The magnetization curve of a spin-½ Heisenberg strip with four sites, one triangle and one square per cell

Each cell n ∈ ℤ has spins aₙ, bₙ, cₙ and dₙ of length ½ (ħ = 1), and

H = H₀ − h Sᶻ_total, with H₀ = Σₙ [aₙ·bₙ + aₙ·cₙ + 1.5 aₙ·aₙ₊₁ + bₙ·cₙ + cₙ·dₙ + dₙ·aₙ₊₁].

Bound M, the ground state's Sᶻ per cell, for h ≥ 0.

Bounds on energies, M and h are rounded outwards (lower ones down, upper ones up). Widths come from the printed bounds.

Let e(h) be the ground-state energy per cell. At h = 4.4, the translates of

K = a₁·b₁ + a₁·c₁ + 1.5 a₁·a₂ + b₁·c₁ + c₁·d₁ + d₁·a₂ − 2.5 aᶻ₁ − 1.9 aᶻ₂ − 4.4 bᶻ₁ − 4.4 cᶻ₁ − 4.4 dᶻ₁

add up to H. The lowest sectors of K begin at −1.047 for total Sᶻ = −½ (10 states), −4.916 for ½ (10), −7.3382 for 3/2 (5) and −7.175 for 5/2 (1). So e(4.4) ≥ −7.339.

Below, L ≤ e comes in the same way from clusters of up to ten spins, with the best added operator that cancels between translates. These are separate certificates, which are not printed, and L(4.4) = −7.282 improves on the bound from K. A matrix-product state with ⟨H₀⟩ ≤ ε and magnetization m (both rounded safely) gives e ≤ U = ε − hm, rounded up. Reversing all spins shows that M ≥ 0 for h > 0. A ground state at h is a trial state at h′, so (h′ − h)M ≤ U(h) − L(h′), and the best h′ on each side gives the last column. A cluster certificate proves M = 2 for h > 4.716.

h | ε | m | U | L | proved M
0 | −1.9051 | 0 | −1.9051 | −2.001 | within ±0.57
0.4 | −1.8853 | 0.4829 | −2.0784 | −2.169 | 0.19 to 0.64
0.8 | −1.8579 | 0.5273 | −2.2797 | −2.368 | 0.34 to 0.77
1.2 | −1.6916 | 0.6867 | −2.5156 | −2.587 | 0.43 to 1.02
1.6 | −1.156 | 1.067 | −2.8632 | −2.923 | 0.69 to 1.41
2 | −0.6056 | 1.3774 | −3.3604 | −3.425 | 1.09 to 1.60
2.4 | −0.3533 | 1.4937 | −3.9381 | −4.015 | 1.28 to 1.68
2.8 | −0.1959 | 1.5545 | −4.5485 | −4.638 | 1.40 to 1.71
3.2 | −0.0399 | 1.6066 | −5.181 | −5.288 | 1.46 to 1.75
3.6 | 0.1438 | 1.6605 | −5.834 | −5.952 | 1.51 to 1.79
4 | 0.3831 | 1.7234 | −6.5105 | −6.617 | 1.56 to 1.84
4.4 | 0.7474 | 1.8098 | −7.2157 | −7.282 | 1.61 to 1.90
4.8 | 1.625 | 2 | −7.975 | −7.975 | 2

The trial magnetization rises at every step of this grid until it saturates.

At h = 2.4, the rows 2 and 4.4 give (−3.425 + 3.9381)/0.4 ≤ M ≤ (−3.9381 + 7.282)/2. That interval depends on the cluster (a run of sites in the order a₁, b₁, c₁, d₁, a₂, …) as follows. The row a₁…a₂ beats the −7.339 of K on the same cluster, because K has only simple weights and no other added operator.

best of up to three clusters of each length, by the sum of both L | L(2) | L(4.4) | M(2.4) | width, as a part of saturation | time
a₁…a₂ | −3.801 | −7.338 | 0.34 to 1.70 | 68% | 0.06 s
d₁…a₃ | −3.772 | −7.336 | 0.41 to 1.70 | 65% | 0.1 s
c₁…a₃ | −3.746 | −7.334 | 0.48 to 1.70 | 61% | 0.1 s
a₁…d₂ | −3.733 | −7.333 | 0.51 to 1.70 | 60% | 0.3 s
a₁…a₃ | −3.448 | −7.283 | 1.22 to 1.68 | 23% | 1 s
first table (up to 10 spins) | −3.425 | −7.282 | 1.28 to 1.68 | 20% | 6 s

The rounded table can't prove an exactly flat plateau, but it limits how wide one can be. A state of magnetization M has ⟨H₀⟩ ≥ L + hM for every row of the first table. To be a ground state it must lie at or below every trial energy, which is possible only between the fields listed here for chosen values of M.

M | ⟨H₀⟩ ≥ | lowest h | highest h
0 | −2.001 | 0 | (−1.8853 + 2.001)/0.4829 ≤ 0.24
1 | −1.323 | (−1.323 + 1.6916)/(1 − 0.6867) ≥ 1.17 | (−0.6056 + 1.323)/(1.3774 − 1) ≤ 1.91